Rydberg blockade on a 12-site patch of the square lattice, at detuning Δ = 1

12 atoms sit on a square grid of spacing 1 (dots are empty):
  .  .  1  .  .
  2  3  4  5  6
  7  8  9 10 11
  .  . 12  .  .
A radius of 2.1 blockades 35 pairs. No such pair may be doubly excited. In units of half the Rabi frequency, H = −Σ σˣᵢ − Δk on the allowed configurations, where k counts excited atoms and Δ = 1. Bound the lowest energy E₀.

Bounds, including those on Hψ/ψ, ⟨k⟩ and the cliques' levels, are rounded outwards (lower ones down, upper ones up). Widths come from the printed bounds.

Keeping the blockade only inside the cliques {1}, {2,3,7}, {4,8,9,10,12}, {5,6,11} enlarges the space, which can only lower the energy. Each clique is then a superatom whose drive grows as √size, with lowest level −(1 + √(1 + 4×5))/2 > −2.792, −(1 + √(1 + 4×3))/2 > −2.303 and −(1 + √(1 + 4×1))/2 > −1.619, so E₀ ≥ −2.792 − 2×2.303 − 1.619 = −9.017.

Off-diagonal elements are ≤ 0, so E₀ ≥ min Hψ/ψ for any ψ > 0 (Barta). The N(k) configurations with k excitations leave at most F(k) atoms free to be excited. Take ψ = 0.77ᵏ. Then Hψ/ψ (last column) is lowest for an excited set that leaves the most free:
k | N | such a set | its free atoms | F | −k/0.77 − k − 0.77F ≥
0 | 1 | {} | {1…12} | 12 | −9.24
1 | 12 | {1} | {2,6,7,8,10,11,12} | 7 | −7.69
2 | 31 | {1,2} | {6,10,11,12} | 4 | −7.68
3 | 22 | {1,2,12} | {6,11} | 2 | −8.44
4 | 4 | {1,2,6,12} | {} | 0 | −9.2
So this ψ gives E₀ ≥ −9.24. From above, ψ = 0.9ᵏ weights the rows by N×0.81ᵏ ≈ 1, 9.72, 20.3, 11.7, 1.72. The unrounded weights give ⟨k⟩ ≥ 2.0767, so E₀ ≤ −(1 + 2/0.9)⟨k⟩ ≤ −6.69.

Now let ψ be any function of k. Barta gives E₀ ≥ −8.17 if every ratio r(k) = ψ(k+1)/ψ(k) has F(k)r(k) ≤ 8.17 − k − k/r(k−1). Rounding each down:
  r(0) = 8.17/12 → 0.68
  r(1) = (8.17 − 1 − 1/0.68)/7 → 0.814
  r(2) = (8.17 − 2 − 2/0.814)/4 → 0.928
  r(3) = (8.17 − 3 − 3/0.928)/2 → 0.968
and finally 8.17 − 4 − 4/0.968 ≈ 0.038 ≥ 0. This is a tridiagonal eigenproblem with squared off-diagonals (k+1)F(k) = 12, 14, 12, 8. Rayleigh's upper bound replaces F(k) by its mean (k+1)N(k+1)/N(k), giving 12, 2²×31/12 ≈ 10.3, 3²×22/31 ≈ 6.39, 4²×4/22 ≈ 2.91.

Or each excited atom brings its own factor:
atoms | neighbours | factor | true occupation ≈
1, 12 | 1: {3,4,5,9} | 1.16 | 0.62
2, 6, 7, 11 | 2: {3,4,7,8} | 0.9 | 0.30
3, 5, 8, 10 | 3: {1,2,4,5,7,8,9} | 0.34 | 0.02
4, 9 | 4: {1,2,3,5,6,8,9,10,12} | 0.37 | 0.01
Of the 70 configurations, none is worse than the first of these three:
  none excited, all free: −2×1.16 − 4×0.9 − 4×0.34 − 2×0.37 ≥ −8.020
  {1,2,6,12} excited, none free: −4 − 2/1.16 − 2/0.9 ≥ −7.947
  {2,6,9} excited, none free: −3 − 2/0.9 − 1/0.37 ≥ −7.925
So E₀ ≥ −8.020, against −9.24 with one factor.

Barta's and Rayleigh's bounds, each optimized separately, with parameters counted after symmetry and widths relative to the 3.4276 that driving provably gains below −4:
  ψ(k), from the two tridiagonal eigenvalues (4 parameters): [−8.1625, −6.8253], 39%
  a factor per excited atom (4 parameters): [−7.9652, −7.4188], 16%
  × a function of k (7 parameters): [−7.5260, −7.4250], 2.9%
  × a factor per free atom (10 parameters): [−7.4585, −7.4274], 0.91%
  × pair factors at distance 2 in the blockade graph (15 parameters): [−7.4410, −7.4276], 0.39%
  eigenvector (all 70 configurations): [−7.4277, −7.4276]

Elsewhere ψ(k) gives [−2.43, −2.29] at Δ = −4, [−6.03, −5.12] at Δ = 0, [−10.99, −9.53] at Δ = 2 and [−80.40, −80.14] at Δ = 20. For large Δ the ends approach −4Δ − 8/Δ and −4Δ − 2.91/Δ.